Torsional levels of 4-chloro-1-butyne

Let φ be the Cl–C–C–C dihedral angle of 4-chloro-1-butyne (SMILES C#CCCCl). In cm⁻¹, on 2π-periodic functions,

H = −(d/dφ)F(d/dφ) + V, F = 1.01 + 0.4 cos φ + 0.32 cos 2φ + 0.15 cos 3φ + 0.07 cos 4φ,
V = 1046 + 423 cos φ + 178 cos 2φ + 801 cos 3φ.

V was fitted to MP2/def2-TZVP energies along a relaxed scan (rms error 9 cm⁻¹), and F to the inverse reduced moment of inertia; the rounded numbers define H. Let E₀ < E₁ < … be the levels whose states are even in φ. Bound the ground level E₀ and the spacings above it, and find what they prove about the shape of 4-chloro-1-butyne. All claims are about this model, not about experiment.

Bounds, including derived ones, the tabulated min U and any figure marked "at least", are rounded outwards (lower ones down, upper ones up). Percentages come from the printed numbers.

Between 0° and 180°, V peaks at 0° (2448.0) and 119° (1546.8). The well at 65° has V = 336.564 and V″ = 7222.08, so its harmonic quantum is √(2·0.814161·7222.08) = 108.443 and its harmonic ground level 390.786. The well at 180° has V = 0.000 and V″ = 6920.00, so its harmonic quantum is √(2·0.850000·6920.00) = 108.462 and its harmonic ground level 54.231.

For any S(φ), Barta's inequality with exp S gives E₀ ≥ min U, where U = V − (FS′)′ − FS′². A cosine series S makes U a polynomial in cos φ, whose minimum is checked by Sturm's theorem.

S = −21 cos φ gives U ≈ 858.6 + 377.6 cos φ + 332.6 cos 2φ + 804.1 cos 3φ + 13.5 cos 4φ + 12.9 cos 5φ + 7.7 cos 6φ, with the minima 40.7 at 66° and 17.9 at 180°.

S = −30.69 cos φ + 8.04 cos 2φ gives a U with the minima 53.382 at 75° and 53.318 at 175°.

S = −18.43534 cos φ + 16.267 cos 2φ + 2.2858 cos 3φ gives a U with the minima 53.4824 at 46°, 53.4851 at 123° and 53.4632 at 175°.

cosines in S | best min U found | distance to the upper bound 53.517211, relative to the zero-point energy 53.5 | time
1 | 17.8 | 67% | 80 ms
2 | 53.31 | 0.39% | 100 ms
3 | 53.463 | 0.10% | 200 ms
4 | 53.517206 | 9.3×10⁻⁶% | 300 ms

Excited levels need another argument. Keep cos mφ for m ≤ M. Within the omitted waves H ≥ 0.75m², and only the first 4 of them couple back, so a finite matrix bounds every level from below. That floor passes E₂ only from m ≈ √(391.0/0.75) = 22.8. The upper ends are Ritz values, and the results after this table use M = 48. Rows that would repeat the one above are left out.

M | E₀ | E₂ | time
8 | [−190, 98] | [−28, 659] | 8 ms
16 | [−56, 56] | [81, 394] | 10 ms
24 | [53.457, 53.530] | [262, 392] | 20 ms
32 | [53.517188, 53.517223] | [391.0164, 391.0177] | 30 ms
40 | [53.517210, 53.517211] | [391.017522, 391.017523] | 40 ms

In this table Barta's bound with 4 cosines is passed at M = 40. The lowest harmonic level, 54.231, is too high by at least 0.71.

With E₁ in [263.6769, 263.6770], the spacing E₁ − E₀ is 210.15 to 210.16. The same truncation works in the other sector, where the bounds are subtracted before rounding. Among sin mφ, the lowest level is 106.22 to 106.23 above E₀. E₀ is about 1493.3 below the lowest peak, at 119°.

Which levels belong to the well at 65°? A Ritz vector's residual, over the certified distance to the neighbouring levels, bounds the error in any probability (Davis–Kahan), here by 5×10⁻⁶. The weights from 0° to 119°, with its symmetric images, are:

level | energy | weight
E₀ | [53.517210, 53.517211] | ≤ 0.001
E₁ | [263.6769, 263.6770] | ≤ 0.001
E₂ | [391.017522, 391.017523] | ≥ 0.999

So E₂ is the first of these levels to lie mostly in that range, and it is below the well's rim, 1546.8. That conformer of 4-chloro-1-butyne is 337.50 to 337.51 cm⁻¹ above the ground level. Against the well at 180°, the minima alone would say 336.56, and the harmonic levels 336.56.

Gaps and ratios use the printed bounds unless stated. Intermediate decimals and uncertified values are each rounded from full precision, but the harmonic levels and the differences between wells use the printed ones.